Bounds on Li₂He⁶⁺ (line with spacings R and 2R, R = 1 bohr) carried over from other molecules

Two electrons move in the continuum around fixed nuclei: He, Li(1) and Li(2) lie on a line in that order, with spacings R and 2R, where R = 1. In atomic units Ĥ = h₁ + h₂ + 1/r₁₂, with h = −∇²/2 − 2/r_He − 3/r_Li(1) − 3/r_Li(2). Energies omit the nuclear repulsion, 6/1 + 9/2 + 6/3 = 12.5. The point group is C∞v, of whose rotations about the z axis only multiples of 45° are used to sort the states. How well do certified results for other charges and sizes bound the energy E of its lowest singlet and triplet, with no new integral?

Bounds are rounded outwards (lower ones down, upper ones up), with L/κ and its weighted sum rounded down and the cost of missing charge up. Percentages come from the printed numbers.

Let another molecule have the certified lower bound L, and fit on some of these centres when enlarged κ times. Scaling gives κT − ΣZ/r + 1/r₁₂ ≥ L/κ with its charges Z, where T is the kinetic energy. From a library of solved molecules of comparable charge and size, a linear program picks some, with weights w that use no more repulsion than Ĥ has (Σw ≤ 1), and leave a share t = 1 − Σwκ ≥ 0 of T. If charges totalling z are missing once w is rounded down, they and tT are bounded like a hydrogenic atom, which costs z²/t for singlets and 5z²/(8t) for triplets. Then E is at least Σ wL/κ less that cost. Each row names a molecule, its charges and the centres that it is put on, and κ is the first two centres' distance here over that in the molecule (rounded up if irrational).

singlets of diatomics | L | κ | Z at He | Z at Li(1) | Z at Li(2) | L/κ | w
Li₂⁴⁺ (3, 3) on He, Li(1) | −13.512 | 1/1.25 = 0.8 | 3 | 3 | 0 | −16.890 | 0.111
Li₂⁴⁺ (3, 3) on Li(1), Li(2) | −10.670 | 2/3 = 2/3 | 0 | 3 | 3 | −16.005 | 0.377
Be₂⁶⁺ (4, 4) on He, Li(1) | −23.854 | 1/1 = 1 | 4 | 4 | 0 | −23.854 | 0.166
B₂⁸⁺ (5, 5) on He, Li(2) | −29.508 | 3/2 = 1.5 | 5 | 0 | 5 | −19.672 | 0.2
C₂¹⁰⁺ (6, 6) on Li(1), Li(2) | −43.354 | 2/1.5 = 4/3 | 0 | 6 | 6 | −32.516 | 0.144
weighted sum |  | 3743/3750 | 1.997 | 2.992 | 2.995 | −20.4852 | 0.998

With z = 0.003 + 0.008 + 0.005 and t = 7/3750, E ≥ −20.4852 − 0.1372 = −20.6224.

singlets of up to three centres | L | κ | Z at He | Z at Li(1) | Z at Li(2) | L/κ | w
He₃⁴⁺ (2, 2, 2) on He, Li(1), Li(2) | −8.221 | 1/1.25 = 0.8 | 2 | 2 | 2 | −10.277 | 0.4
BeLiH⁶⁺ (3, 1, 4) on He, Li(1), Li(2) | −16.666 | 1/1 = 1 | 3 | 1 | 4 | −16.666 | 0.032
Li₃⁷⁺ (3, 3, 3) on He, Li(1), Li(2) | −19.680 | 1/0.8 = 1.25 | 3 | 3 | 3 | −15.744 | 0.335
B₂⁸⁺ (5, 5) on He, Li(1) | −32.327 | 1/1.25 = 0.8 | 5 | 5 | 0 | −40.409 | 0.019
B₂⁸⁺ (5, 5) on Li(1), Li(2) | −29.508 | 2/2 = 1 | 0 | 5 | 5 | −29.508 | 0.212
weighted sum |  | 0.99795 | 1.996 | 2.992 | 2.993 | −16.9419 | 0.998

With z = 0.004 + 0.008 + 0.007 and t = 0.00205, E ≥ −16.9419 − 0.1761 = −17.1180. From above, the library's best singlet trial function for this shape, that of LiHe₂⁵⁺ (2, 3, 2) on He, Li(1), Li(2), with κ = 1, has T ≤ 7.349, 1/r₁₂ ≤ 1.522 and Σ1/r ≥ 2.493 at He, 5.176 at Li(1) and 0.940 at Li(2), so E ≤ 7.349 + (1.522 − 2·2.493 − 3·5.176 − 3·0.940) ≤ −14.463.

triplets of diatomics | L | κ | Z at He | Z at Li(1) | Z at Li(2) | L/κ | w
BeLi⁵⁺ (4, 3) on Li(1), Li(2) | −14.909 | 2/2.5 = 0.8 | 0 | 4 | 3 | −18.637 | 0.509
Be₂⁶⁺ (4, 4) on He, Li(1) | −22.842 | 1/1 = 1 | 4 | 4 | 0 | −22.842 | 0.049
BLi⁶⁺ (5, 3) on He, Li(2) | −19.815 | 3/2.5 = 1.2 | 5 | 0 | 3 | −16.513 | 0.313
C₂¹⁰⁺ (6, 6) on He, Li(1) | −49.728 | 1/0.8 = 1.25 | 6 | 6 | 0 | −39.783 | 0.039
C₂¹⁰⁺ (6, 6) on Li(1), Li(2) | −43.352 | 2/1.5 = 4/3 | 0 | 6 | 6 | −32.514 | 0.088
weighted sum |  | 59873/60000 | 1.995 | 2.994 | 2.994 | −20.1869 | 0.998

With z = 0.005 + 0.006 + 0.006 and t = 127/60000, E ≥ −20.1869 − 0.0854 = −20.2723.

triplets of up to three centres | L | κ | Z at He | Z at Li(1) | Z at Li(2) | L/κ | w
BeHe₂⁶⁺ (2, 2, 4) on He, Li(1), Li(2) | −15.348 | 1/1 = 1 | 2 | 2 | 4 | −15.348 | 0.5
BeHe₂⁶⁺ (2, 4, 2) on He, Li(1), Li(2) | −16.158 | 1/1 = 1 | 2 | 4 | 2 | −16.158 | 0.5
weighted sum |  | 1 | 2 | 3 | 3 | −15.7530 | 1

No charge is missing, so E ≥ −15.7530. From above, the library's best triplet trial function for this shape, that of Li₂H⁵⁺ (1, 3, 3) on He, Li(1), Li(2), with κ = 1, has T ≤ 9.038, 1/r₁₂ ≤ 0.503 and Σ1/r ≥ 1.371 at He, 3.516 at Li(1) and 3.487 at Li(2), so E ≤ 9.038 + (0.503 − 2·1.371 − 3·3.516 − 3·3.487) ≤ −14.210.

Solving this system directly shows the losses. In brackets is each bound's distance from the direct upper bound, relative to the ionization energy (the ion's ground energy, from a separate trial function, less this level's upper bound: −8.077 + 14.510 = 6.433 for ¹Σ⁺, −8.077 + 14.276 = 6.199 for ³Σ⁺):

spin | direct enclosure | direct, without electron repulsion | carried lower bounds | carried upper bound
singlet | [−14.51210, −14.51092] | −16.170 (26%) | −20.6224 (95%), −17.1180 (41%) | −14.463 (0.74%)
triplet | [−14.2769773, −14.2769233] | −14.784 (8.2%) | −20.2723 (97%), −15.7530 (24%) | −14.210 (1.1%)